Is the CCSD density matrix that of any state? NSO⁻ with N–S–O at 90°, (8e, 7o)

The model geometry is Cs, with these bond lengths in Å: N–S 1.49; S–O 1.52. Angle: O–S–N 123°. From there the angle N–S–O is set to 90°. H is the Coulomb Hamiltonian of 8 electrons in the 7 natural orbitals of a ¹A′ CASSCF/cc-pVDZ solution, with 12 inner orbitals (11 a′, 1 a″) kept full. This finite model is defined by its integrals in double precision, and its lower bounds say nothing about the continuum.

Orbitals (Cs labels; main atomic weights):
1 (a″): π(S–O); O 2p 74%, S 3p 24%
2 (a′): σ(N–S); N 2p 60%, S 3p 24%
3 (a′): mixed; N 2p 76%, S 3p 16%
4 (a″): mixed π; N 2p 45%, S 3p 38%
5 (a″): π*(N–S); N 2p 54%, S 3p 37%
6 (a′): mixed; S 3p 41%, N 2p 23%, non-valence 24%
7 (a′): σ*(N–S); S 3p 28%, N 2p 21%, S 3s 15%, non-valence 21%

The determinant Φ with occupations |2222000⟩ lies at −526.6594 hartree. E is H's lowest singlet eigenvalue, in millihartree (mEh) from there, and −E will be called the correlation energy. Which positivity conditions do the CCSD moments break, and does that take the CCSD energy below E?

Energy bounds are rounded outwards (lower ones down, upper ones up), and the Hartree–Fock, MP2, CCSD and CCSD(T) energies towards E. The bounds' gaps, and the percentages that follow, come from the printed numbers.

⟨H⟩ is linear in the one- and two-electron density matrices (the moments), so its minimum under conditions that every state obeys is a lower bound, here certified in interval arithmetic. The minimizing moments are called the optimum. With annihilators a, occupations n = a†a and their total N, ⟨B†B⟩ ≥ 0 for any linear combination B of monomials aa (D), a†a† (Q) or a†a (G). For aaa (T1) or a†aa (T2), the three-electron terms cancel in ⟨B†B + BB†⟩ ≥ 0. The moments are spin-invariant, and obey the sum rules ⟨X(N − 8)⟩ = ⟨XS_z⟩ = 0 for X = 1 or a†a.

Full CI (254 ¹A′ functions) gives a state Ψ with the leading weights |2222000⟩ 0.924, |2220200⟩ 0.028, |2211110⟩ 0.015, |2121101⟩ 0.0077, |2202020⟩ 0.0074, |2112011⟩ 0.0057. Ψ proves E ≤ −110.511 and is numerically exact, so a lower bound's gap to that is its own slack. MP2, CCSD (iterated from the CISD amplitudes) and CCSD(T) are floating-point values for the same H, on the restricted Hartree–Fock solution that Φ relaxes to. Its HOMO–LUMO gap is 0.51 hartree. In mEh from Φ, it lies at −3.786, MP2 at −102.164, CCSD at −108.238 and CCSD(T) at −109.394.

The CCSD moments are symmetrized matrix elements between its left (Λ) and right states. They obey the sum rules and give its energy, but since the two states differ, squares need not be positive. Like the optima, they are uncertified. In this selection, n with no arrow counts both spins, and S is an orbital's spin.
rounded mean of | Ψ | CCSD | DQG+T1+T2 | DQG
n₁ | 1.998 | 1.998 | 1.997 | 1.996
n₂ | 1.975 | 1.976 | 1.975 | 1.973
n₃ | 1.954 | 1.958 | 1.953 | 1.949
n₄ | 1.914 | 1.922 | 1.914 | 1.902
n₅ | 0.093 | 0.084 | 0.093 | 0.108
n₆ | 0.042 | 0.039 | 0.043 | 0.046
n₇ | 0.024 | 0.023 | 0.025 | 0.027
a†₅↑a†₅↓a₄↓a₄↑ | −0.168 | −0.160 | −0.167 | −0.186
a†₆↑a†₆↓a₃↓a₃↑ | −0.090 | −0.087 | −0.092 | −0.099
a†₇↑a†₇↓a₂↓a₂↑ | −0.060 | −0.059 | −0.061 | −0.070
S₄·S₅ | −0.016 | −0.016 | −0.015 | −0.013
S₃·S₆ | −0.015 | −0.015 | −0.015 | −0.015

An eigenvalue is the least value of a condition's mean square over B with coefficients of norm 1. For the CCSD moments:
condition | eigenvalue | its operator B
D | −0.00024 | 0.93 a₆↓a₆↑ − 0.30 a₅↓a₅↑ + 0.18 a₇↓a₇↑ + …
Q | −0.00035 | 0.95 a†₄↑a†₄↓ − 0.24 a†₃↑a†₃↓ + 0.15 a†₅↑a†₅↓ + …
G | −0.00029 | 0.62 a†₄↑a₅↑ − 0.62 a†₄↓a₅↓ − 0.31 a†₃↑a₆↑ + 0.31 a†₃↓a₆↓ − 0.12 a†₂↑a₇↑ + …
T1 | −0.00021 | 0.71 a₆↓a₅↑a₁↑ − 0.65 a₆↑a₅↓a₁↑ − 0.12 a₆↓a₅↑a₄↑ + 0.10 a₆↑a₅↓a₄↑ + …
T2 | −0.00064 | 0.36 n₅↓a₅↑ + 0.33 a†₃↑a₆↑a₄↑ − 0.27 n₅↑a₄↑ + 0.25 n₆↑a₅↑ + 0.21 n₆↓a₅↑ + …

CCSD violates D, for example on orbitals 2 [σ(N–S)], 3, 6 [mixed] and 7 [σ*(N–S)]. Take B₁ = a₃↑a₂↑ and B₂ = a₇↑a₆↑.
rounded mean of | Ψ | CCSD
B₁†B₁ = n₂↑n₃↑ | 0.96648 | 0.96811
B₂†B₂ = n₆↑n₇↑ | 0.00158 | 0.00108
B₁†B₂ = a†₂↑a†₃↑a₇↑a₆↑ | 0.03391 | 0.03340
In the last column the cross term's size exceeds the Cauchy–Schwarz limit √(0.96811×0.00108) = 0.03234. For B = B₁ − 25B₂, ⟨B†B⟩ = 0.96811 + 625×0.00108 − 50×0.03340 = −0.02689, against 0.25848 in Ψ.

CCSD violates Q, for example on orbitals 3 [mixed], 4 [mixed π], 5 [π*(N–S)] and 6 [mixed]. Take B₁ = a†₅↑a†₆↑ and B₂ = a†₃↑a†₄↑.
rounded mean of | Ψ | CCSD
B₁†B₁ = (1−n₅↑)(1−n₆↑) = 1 − n₅↑ − n₆↑ + n₅↑n₆↑ | 0.93703 | 0.94118
B₂†B₂ = (1−n₃↑)(1−n₄↑) = 1 − n₃↑ − n₄↑ + n₃↑n₄↑ | 0.00412 | 0.00240
B₁†B₂ = a₆↑a₅↑a†₃↑a†₄↑ = a†₃↑a†₄↑a₆↑a₅↑ | 0.05044 | 0.04857
In the last column the cross term's size exceeds the Cauchy–Schwarz limit √(0.94118×0.00240) = 0.04753. For B = B₁ − 18B₂, ⟨B†B⟩ = 0.94118 + 324×0.00240 − 36×0.04857 = −0.02974, against 0.45607 in Ψ.

CCSD violates G, for example on orbitals 3 [mixed], 4 [mixed π], 5 [π*(N–S)] and 6 [mixed]. Take B₁ = a†₆↑a₄↓, B₂ = a†₅↑a₃↓ and B₃ = a†₄↑a₆↓.
rounded mean of | Ψ | CCSD
B₁†B₁ = n₄↓(1−n₆↑) = n₄↓ − n₄↓n₆↑ | 0.94303 | 0.94685
B₂†B₂ = n₃↓(1−n₅↑) = n₃↓ − n₃↓n₅↑ | 0.93972 | 0.94398
B₃†B₃ = (1−n₄↑)n₆↓ = n₆↓ − n₄↑n₆↓ | 0.00684 | 0.00519
B₁†B₂ = a†₄↓a₆↑a†₅↑a₃↓ = −a†₄↓a†₅↑a₆↑a₃↓ | 0.00364 | 0.00369
B₁†B₃ = a†₄↓a₆↑a†₄↑a₆↓ = −a†₄↑a†₄↓a₆↓a₆↑ | 0.01066 | 0.01091
B₂†B₃ = a†₃↓a₅↑a†₄↑a₆↓ = a†₃↓a†₄↑a₆↓a₅↑ | 0.07183 | 0.06994
For B = B₁ + 5B₂ − 64B₃, the last column gives ⟨B†B⟩ = 0.94685 + 25×0.94398 + 4096×0.00519 + 10×0.00369 − 128×0.01091 − 640×0.06994 = −0.31659, against 5.15339 in Ψ.

CCSD violates T1, for example on orbitals 1 [π(S–O)], 2 [σ(N–S)], 4 [mixed π], 5 [π*(N–S)] and 7 [σ*(N–S)]. Take B₁ = a₄↑a₂↑a₁↑ and B₂ = a₇↑a₅↑a₁↑ (braces are anticommutators).
rounded mean of | Ψ | CCSD
{B₁†, B₁} = n₁↑n₂↑n₄↑ + (1−n₁↑)(1−n₂↑)(1−n₄↑) = 1 − n₁↑ − n₂↑ − n₄↑ + n₁↑n₂↑ + n₁↑n₄↑ + n₂↑n₄↑ | 0.94562 | 0.94955
{B₂†, B₂} = n₁↑n₅↑n₇↑ + (1−n₁↑)(1−n₅↑)(1−n₇↑) | 0.00212 | 0.00117
{B₁†, B₂} = [n₁↑ + (1−n₁↑)]a†₂↑a†₄↑a₇↑a₅↑ = a†₂↑a†₄↑a₇↑a₅↑ | 0.03500 | 0.03430
In the last column the cross term's size exceeds the Cauchy–Schwarz limit √(0.94955×0.00117) = 0.03333. For B = B₁ − 25B₂, ⟨B†B + BB†⟩ = 0.94955 + 625×0.00117 − 50×0.03430 = −0.03420, against 0.52062 in Ψ.

CCSD violates T2, for example on orbitals 1 [π(S–O)], 2 [σ(N–S)], 3 [mixed], 4 [mixed π], 5 [π*(N–S)], 6 [mixed] and 7 [σ*(N–S)]. Take B₁ = a†₇↓a₂↑a₁↑, B₂ = a†₆↓a₃↑a₁↑, B₃ = a†₅↓a₄↑a₁↑ and B₄ = a†₄↓a₅↑a₁↑.
rounded mean of | Ψ | CCSD
{B₁†, B₁} = n₁↑n₂↑(1−n₇↓) + (1−n₁↑)(1−n₂↑)n₇↓ = n₇↓ + n₁↑n₂↑ − n₁↑n₇↓ − n₂↑n₇↓ | 0.97900 | 0.98001
{B₂†, B₂} = n₁↑n₃↑(1−n₆↓) + (1−n₁↑)(1−n₃↑)n₆↓ | 0.96497 | 0.96703
{B₃†, B₃} = n₁↑n₄↑(1−n₅↓) + (1−n₁↑)(1−n₄↑)n₅↓ | 0.94181 | 0.94622
{B₄†, B₄} = n₁↑(1−n₄↓)n₅↑ + (1−n₁↑)n₄↓(1−n₅↑) | 0.03145 | 0.02743
{B₁†, B₂} = −[n₁↑ + (1−n₁↑)]a†₂↑a†₆↓a₇↓a₃↑ = −a†₂↑a†₆↓a₇↓a₃↑ | 0.00222 | 0.00216
{B₁†, B₃} = −[n₁↑ + (1−n₁↑)]a†₂↑a†₅↓a₇↓a₄↑ = −a†₂↑a†₅↓a₇↓a₄↑ | 0.00422 | 0.00412
{B₁†, B₄} = −[n₁↑ + (1−n₁↑)]a†₂↑a†₄↓a₇↓a₅↑ = −a†₂↑a†₄↓a₇↓a₅↑ | 0.01686 | 0.01670
{B₂†, B₃} = −[n₁↑ + (1−n₁↑)]a†₃↑a†₅↓a₆↓a₄↑ = −a†₃↑a†₅↓a₆↓a₄↑ | 0.00572 | 0.00571
{B₂†, B₄} = −[n₁↑ + (1−n₁↑)]a†₃↑a†₄↓a₆↓a₅↑ = −a†₃↑a†₄↓a₆↓a₅↑ | 0.02139 | 0.02138
{B₃†, B₄} = −[n₁↑ + (1−n₁↑)]a†₄↑a†₄↓a₅↓a₅↑ = −a†₄↑a†₄↓a₅↓a₅↑ | 0.16759 | 0.15972
For B = B₁ + B₂ + 7B₃ − 41B₄, the last column gives ⟨B†B + BB†⟩ = 0.98001 + 0.96703 + 49×0.94622 + 1681×0.02743 + 2×0.00216 + 14×0.00412 − 82×0.01670 + 14×0.00571 − 82×0.02138 − 574×0.15972 = −0.23825, against 1.77055 in Ψ.

The lower bounds L are:
conditions | L | gap over −E | seconds
DQ | −663.118 | 500% | 0.06
DQG | −116.185 | 5.1% | 0.1
DQG+T1 | −113.968 | 3.1% | 0.3
DQG+T1+T2 | −111.060 | 0.50% | 1.8
Each comes with an identity ⟨H⟩ − L = a sum of squares, which holds for any moments that obey the sum rules. Split by condition, the certificates found give, in mEh:
certificate | moments | D | Q | G | T1 | T2 | rounding | ⟨H⟩ − L
DQ | Ψ | 198.905 | 353.701 | – | – | – | 0.001 | 552.607
DQ | CCSD | 200.276 | 354.604 | – | – | – | 0.000 | 554.880
DQG | Ψ | 0.490 | 0.626 | 4.557 | – | – | 0.001 | 5.674
DQG | CCSD | 0.444 | 0.767 | 6.737 | – | – | −0.001 | 7.947
DQG+T1 | Ψ | 0.115 | 0.254 | 2.034 | 1.053 | – | 0.001 | 3.457
DQG+T1 | CCSD | 0.024 | 0.233 | 4.657 | 0.816 | – | 0.000 | 5.730
DQG+T1+T2 | Ψ | 0.000 | 0.003 | 0.204 | 0.000 | 0.341 | 0.001 | 0.549
DQG+T1+T2 | CCSD | 0.000 | 0.103 | 1.116 | 0.000 | 1.604 | −0.001 | 2.822

CCSD is at least 2.273 mEh above E (about 2.1% of −E), although no state has its moments. CCSD(T) is at least 1.117 mEh above E (about 1.0% of −E). MP2 is at least 8.347 mEh above E (about 7.6% of −E).